Which solvable potential comes closest to a potential that changes its power?

In the continuum in three dimensions, H = −∇² + V(r) (ħ = 1, mass ½), with V(r) = 0.5r³/(1 + r). With n radial nodes, bound the levels (n = 0, ℓ = 0), (n = 0, ℓ = 1), (n = 1, ℓ = 0) and (n = 2, ℓ = 0) by pointwise comparison with solvable potentials. Errors, in brackets, are relative to the kinetic energy.

Bounds are rounded outwards (lower ones down, upper ones up). Errors and the gap come from the printed numbers.

Let U be V plus the centrifugal term. If U − W ≥ c everywhere, min–max puts each level above c plus W's level, and U − W ≤ c puts it below. Each c is proved in interval arithmetic, for rounded parameters. Only some of the forms tried are listed. On each side the last is the best, leaving aside any that barely improves on a simpler one. Errors are measured from the middle of the node count's interval.

For n = 0, ℓ = 0, U = 0.5r³/(1 + r), and a validated node count gives 1.7038 < E < 1.7039, with a kinetic energy near 0.920.
- The Coulomb form, W = s(s − 1)/r² − b/r, has the level −b²/(2n + 2s)². With s = 1 and b = 1.53: W = −1.53/r and U − W ≥ 1.6545, tightest at r ≈ 1.3. Adding −(1.53/2)² ≈ −0.5852 gives E ≥ 1.069 (69%).
- The oscillator form, W = s(s − 1)/r² + b²r², has the level b(4n + 2s + 1). With s = 1 and b = 0.604: W = 0.364816r² and U − W ≥ −0.1464, tightest at r ≈ 1.6. Adding 0.604·3 ≈ 1.8120 gives E ≥ 1.665 (4.2%).
- From below, the search found no gain from moving s away from 1 in the Coulomb and oscillator forms.
- Oscillator, with s = 1 and b = 0.708: W = 0.501264r² and U − W ≤ 0, tightest at r = 0. Adding 0.708·3 ≈ 2.1240 gives E ≤ 2.124 (46%).
- Pseudoharmonic, with s = 1.14 and b = 0.708: W = 0.1596/r² + 0.501264r² and U − W ≤ −0.4093, tightest at r ≈ 0.95. Adding 0.708·3.28 ≈ 2.3222 gives E ≤ 1.913 (23%).
- The trigonometric Rosen–Morse form, W = s(s − 1)α²/sin²(αr) − bα cot(αr), has the level −b²/(2n + 2s)² + α²(n + s)² inside a wall at π/α. With α = 0.89, s = 1.42 and b = 1.49: W = 0.47240844/sin²(0.89r) − 1.3261 cot(0.89r) and U − W ≤ 0.5724, tightest at r ≈ 0.79 and 2.2. Adding 1.2638² − (1.49/2.84)² ≈ 1.3219 gives E ≤ 1.895 (21%).
The gap is 25%. This is how far the two best curves lie from U:
r | 0.39 | 0.81 | 1.4 | 2.1 | 2.8
probability inside r | 2% | 15% | 50% | 86% | 98%
oscillator, below | 0.112 | 0.054 | 0.003 | 0.031 | 0.175
trigonometric Rosen–Morse, above | 0.968 | 0.001 | 0.080 | 0.003 | 0.721

For n = 0, ℓ = 1, U = 0.5r³/(1 + r) + 2/r², and a validated node count gives 2.9301 < E < 2.9302, with a kinetic energy near 1.57.
- Coulomb, with s = 2 and b = 4.4: W = 2/r² − 4.4/r and U − W ≥ 3.485, tightest at r ≈ 1.8. Adding −(4.4/4)² ≈ −1.210 gives E ≥ 2.27 (42%).
- Oscillator, with s = 2 and b = 0.624: W = 2/r² + 0.389376r² and U − W ≥ −0.2242, tightest at r ≈ 2.0. Adding 0.624·5 ≈ 3.1200 gives E ≥ 2.895 (2.2%).
- Oscillator, with s = 2 and b = 0.708: W = 2/r² + 0.501264r² and U − W ≤ 0, tightest at r = 0. Adding 0.708·5 ≈ 3.540 gives E ≤ 3.54 (39%).
- Pseudoharmonic, with s = 2.25 and b = 0.708: W = 2.8125/r² + 0.501264r² and U − W ≤ −0.812, tightest at r ≈ 1.6. Adding 0.708·5.5 ≈ 3.894 gives E ≤ 3.09 (10%).
- Trigonometric Rosen–Morse, with α = 0.67, s = 2.55 and b = 3.35: W = 1.77427725/sin²(0.67r) − 2.2445 cot(0.67r) and U − W ≤ 0.5239, tightest at r ≈ 1.2 and 2.5. Adding 1.7085² − (3.35/5.1)² ≈ 2.4875 gives E ≤ 3.012 (5.2%).

For n = 1, ℓ = 0, U = 0.5r³/(1 + r), and a validated node count gives 4.2332 < E < 4.2333, with a kinetic energy near 2.25.
- Oscillator, with s = 1 and b = 0.635: W = 0.403225r² and U − W ≥ −0.2899, tightest at r ≈ 2.4. Adding 0.635·7 ≈ 4.4450 gives E ≥ 4.155 (3.5%).
- Oscillator, with s = 1 and b = 0.708: W = 0.501264r² and U − W ≤ 0, tightest at r = 0. Adding 0.708·7 ≈ 4.956 gives E ≤ 4.96 (32%).
- Pseudoharmonic, with s = 1.14 and b = 0.708: W = 0.1596/r² + 0.501264r² and U − W ≤ −0.409, tightest at r ≈ 0.95. Adding 0.708·7.28 ≈ 5.154 gives E ≤ 4.75 (23%).
- Trigonometric Rosen–Morse, with α = 0.71, s = 1.58 and b = 2.66: W = 0.46195724/sin²(0.71r) − 1.8886 cot(0.71r) and U − W ≤ 1.554, tightest at r ≈ 0.67 and 3.0. Adding 1.8318² − (2.66/5.16)² ≈ 3.090 gives E ≤ 4.65 (19%).

For n = 2, ℓ = 0, U = 0.5r³/(1 + r), and a validated node count gives 6.829 < E < 6.830, with a kinetic energy near 3.60.
- Oscillator, with s = 1 and b = 0.648: W = 0.419904r² and U − W ≥ −0.405, tightest at r ≈ 2.9. Adding 0.648·11 ≈ 7.128 gives E ≥ 6.72 (3.0%).
- Oscillator, with s = 1 and b = 0.708: W = 0.501264r² and U − W ≤ 0, tightest at r = 0. Adding 0.708·11 ≈ 7.788 gives E ≤ 7.79 (27%).
- Pseudoharmonic, with s = 1.14 and b = 0.708: W = 0.1596/r² + 0.501264r² and U − W ≤ −0.409, tightest at r ≈ 0.95. Adding 0.708·11.28 ≈ 7.986 gives E ≤ 7.58 (21%).
- Trigonometric Rosen–Morse, with α = 0.61, s = 1.78 and b = 4.04: W = 0.51662364/sin²(0.61r) − 2.4644 cot(0.61r) and U − W ≤ 2.511, tightest at r ≈ 0.67 and 3.6. Adding 2.3058² − (4.04/7.56)² ≈ 5.031 gives E ≤ 7.55 (20%).

By these comparisons, the step from (n = 0, ℓ = 1) up to (n = 1, ℓ = 0) is between 1.14 and 1.76, which proves their order.